The ground-state spin of Ni₁₂Cu₂ as a gyroelongated hexagonal bipyramid

Sites 1…12 are Ni²⁺ (s = 1); sites 13, 14 are Cu²⁺ (s = 1/2). H = Σ J Sᵢ·Sⱼ over 36 bonds (model values, cm⁻¹):
J = 20 on 1–13, 2–13, 3–13, 4–13, 5–13, 6–13, 7–14, 8–14, 9–14, 10–14, 11–14, 12–14
J = 12 on the path 1–2–…–12, 1–6, 1–7, 1–8, 2–8, 2–9, 3–9, 3–10, 4–10, 4–11, 5–11, 5–12, 6–12, 7–12
Without diagonalizing, which total spin from 0 to 13 has the least energy E(S)? M is the total Sᶻ.

Bounds are rounded outwards (lower ones down, upper ones up). Differences and the percentage come from the printed bounds.

Lieb–Mattis fails on the loop 1–2–8–1, with its 3 antiferromagnetic bonds. A best collinear state turns 2, 4, 6, 7, 9, 11 down and frustrates 12 bonds, for an energy −408 + 2×132 = −144 and |M| = 1. Others tie with it at |M| = 0. A matrix-product state certifies E(0) ≤ −249.19. Any sector with a lower bound above that is out.

Split H − 54M into solvable pieces and their symmetry images, whose minima add up to a lower bound. S(A) sums the spins on the sites A, and a ⊗ b → c gives the sizes of two spins and of their sum. M′ is a piece's own M:
  8 S₁₃·S(1…6) is least at 1/2 ⊗ 6 → 11/2: 8×(−3.5) = −28; likewise S₁₄·S(7…12)
  3 S(1,2,8)² − 12M′ is least at spin 1: 3×2 − 12×1 = −6 [12 images]
  3 S(1,2,13)² − 9M′ is least at spin 1/2: 3×0.75 − 9×(1/2) = −2.25 [12 images]
Bonds in several pieces get their full J: 2×6 = 12 on 1–2, 1–7; 8 + 2×6 = 20 on 1–13 (and bonds equivalent by symmetry). The pieces' fields total 3×12 + 2×9 = 54 on 1…12; 6×9 = 54 on 13, 14. Subtract the squares' s(s+1) terms, 387. The sum is −2×28 − 12×6 − 12×2.25 − 387 = −542, so at M = S, E(S) ≥ −542 + 54S. That reaches −249.19 at S ≈ 5.42, and excludes S ≥ 6.

A moment bound minimizes ⟨H⟩ requiring only ⟨O†O⟩ ≥ 0 for spin polynomials O of a given degree (at degree 3, scalars and vectors on connected sites), and that S² acts as S(S+1) in the moments used. Optimality adds two facts about a sector's lowest state: ⟨[H, Sᵢ·Sⱼ×Sₖ]⟩ = 0, and ⟨[O, [H, O]]⟩ ≥ 0 for O = Σ c Sᵢ·Sⱼ. Certified bounds on E(S) (costs are for S = 0), with a dash where one wasn't run:
S | multiplets | degree 1 (9 moments, <0.1 s) ≥ | degree 2 (217, 0.2 s) ≥ | + optimality (217, 0.3 s) ≥ | + degree 3 (2260, 8 s) ≥ | trial ≤
0 | 15,511 | −363.01 | −266.03 | −264.18 | −257.27 | −249.19
1 | 41,835 | −357.45 | −260.12 | −258.73 | −252.42 | −242.30
2 | 56,288 | −346.34 | −248.03 | – | – | –
3 | 56,980 | −329.67 | −229.86 | – | – | –
4 | 47,256 | −307.45 | −205.55 | – | – | –
5 | 33,044 | −279.67 | −175.07 | – | – | –
The spins not listed are already excluded.

Degree 1 removes none; degree 2 removes S = 2 to 5; optimality removes none; degree 3 removes none. E(0) is enclosed to 8.08 cm⁻¹ (3.2% of 249.19). The bounds don't decide between S = 0 and 1. The trial energy for S = 1 is 6.89 cm⁻¹ above that for 0, and E(1) is enclosed to 10.12.

Uncertified, symmetrized ⟨Sᵢ·Sⱼ⟩ at S = 0 in the last relaxation (trial state in brackets), for one bond of each symmetry class: −0.80 (−0.96) on 1–2, −0.55 (−0.36) on 1–7, −0.26 (−0.24) on 1–13.